Free energy of the spin-½ transverse-field Ising antiferromagnet on the medial trellis lattice at T = 2

The infinite medial trellis lattice has sites A to E in each cell (x,y). The bonds are A–B, A–B(1,0), A–D(1,−1), A–E(0,−1), B–C, B–C(−1,0), C–D, C–E, D–E, D–E(−1,0) and their translates, where a bare letter means cell 0. Each site has Pauli matrices X, Y, Z, and H is the sum of XᵢXⱼ over bonds and −Zᵢ over sites. Bound f = −T ln tr e^(−H/T) per site.

Bounds are rounded outwards (lower ones down, upper ones up). Gaps and their scale Δ come from the printed numbers, and Δ is rounded up.

Cover the lattice with copies of a tile of N sites. The product of their Gibbs states gives Nf ≤ −T ln tr e^(−H_tile/T) + ⟨cut bonds⟩ (Gibbs–Bogoliubov). For a lower bound, put bonds related by H's symmetries in one class, and divide each coupling in the tile by the share of its class that the tiles keep. H is then the mean of that tiling's symmetric images, and as f is concave in H, Nf is at least the scaled tile's free energy.

The tile 1 = A, 2 = B, 3 = C, 4 = D, 5 = E has the trace e^(2.99) + e^(2.61) + e^(2.25) + e^(1.91) + e^(1.80) + … ≈ 90.218, and the cut bonds average zero, so f ≤ −1.8008. Scaling 1–2, 2–3, 3–4, 3–5, 4–5 by 2 makes the trace e^(4.11) + e^(3.97) + e^(3.40) + e^(3.21) + e^(2.69) + … ≈ 244.0, so f ≥ −2.1989.

These are the bounds from the most compact tiles found, with times that leave out that search.
N | bonds kept | f ≥ | f ≤ | time
5 | 5 of 10 | −2.1989 | −1.8008 | 0.02 s
10 | 14 of 20 | −2.1295 | −1.8742 | 0.7 s

Now order the sites by y, then x, then letter. Give each a shield, a few earlier sites, and let h be its bonds to earlier sites plus its field. By strong subadditivity, f is at least the mean over sites of ⟨h⟩ − T[S(site and shield) − S(shield)]. Each term alone is at least −T ln λmax(R), where R is e^(−h/T) traced over the site.
A has the earlier neighbours D(1,−1), E(0,−1), and R has eigenvalues 2.255 (×2), 3.386 (×2). Its shield then grows by A(−1,0), C(−1,0).
B has the earlier neighbours A, C(−1,0), A(−1,0), and R has eigenvalues 2.521 (×6), 5.066 (×2). Its shield then grows by E(−1,0).
C has the earlier neighbour B, and R = 2.521. Its shield then grows by E(−1,0), A, D(2,−1).
D has the earlier neighbours C, E(−1,0), and R has eigenvalues 2.255 (×2), 3.386 (×2). Its shield then grows by D(−1,0), E(−2,0).
E has the earlier neighbours D, C, and R has eigenvalues 2.255 (×2), 3.386 (×2). Its shield then grows by A, E(−1,0).
So −(2/5) ln(3.386 × 5.066 × 2.521 × 3.386 × 3.386) gives f ≥ −2.49. The Markov entropy decomposition instead minimizes that mean over density matrices that agree wherever their images under H's symmetries overlap, with shields grown to k sites. Its gap to the best tiling's f ≤ −1.8742 is given relative to Δ = 0.628, the most that the best lower bound lets f lie below −T ln 2.
k | unknown averages | f ≥ | gap/Δ | time
1 | 79 | −2.1264 | 40% | 0.3 s
2 | 89 | −2.1219 | 39% | 0.2 s
3 | 238 | −2.0492 | 28% | 0.3 s
4 | 1105 | −2.0142 | 22% | 3 s

These are some uncertified averages in the density matrices that attain those bounds.
average | k = 1 | k = 2 | k = 4
⟨XX⟩ on A, B | −0.694 | −0.699 | −0.528
⟨XX⟩ on A, D(1,−1) | −0.268 | −0.262 | −0.286
⟨XX⟩ on D, E | −0.265 | −0.272 | −0.213
⟨Z⟩ on A | 0.304 | 0.305 | 0.358
⟨Z⟩ on B | 0.303 | 0.284 | 0.330
⟨Z⟩ on D | 0.390 | 0.393 | 0.393
⟨XX⟩ on A, C(−1,0) | 0.907 | 0.907 | 0.394
⟨XX⟩ on A, A(−1,0) | 0.907 | 0.907 | 0.356
⟨XX⟩ on C(−1,0), A(−1,0) | 0.907 | 0.907 | 0.380

With translations as the only lattice symmetry, k = 3 gives −2.0799. For comparison, the high-temperature series −T ln 2 − (3/2)T⁻¹ + (2/5)T⁻² + (43/60)T⁻³ is no bound. It is set beside the bounds on f here.
T | k = 3 ≥ | tiles ≤ | series
8 | −5.745 | −5.689 | −5.725
4 | −3.155 | −3.047 | −3.111
2 | −2.050 | −1.874 | −1.947
1 | −1.682 | −1.451 | −1.076
1/2 | −1.605 | −1.338 | 3.987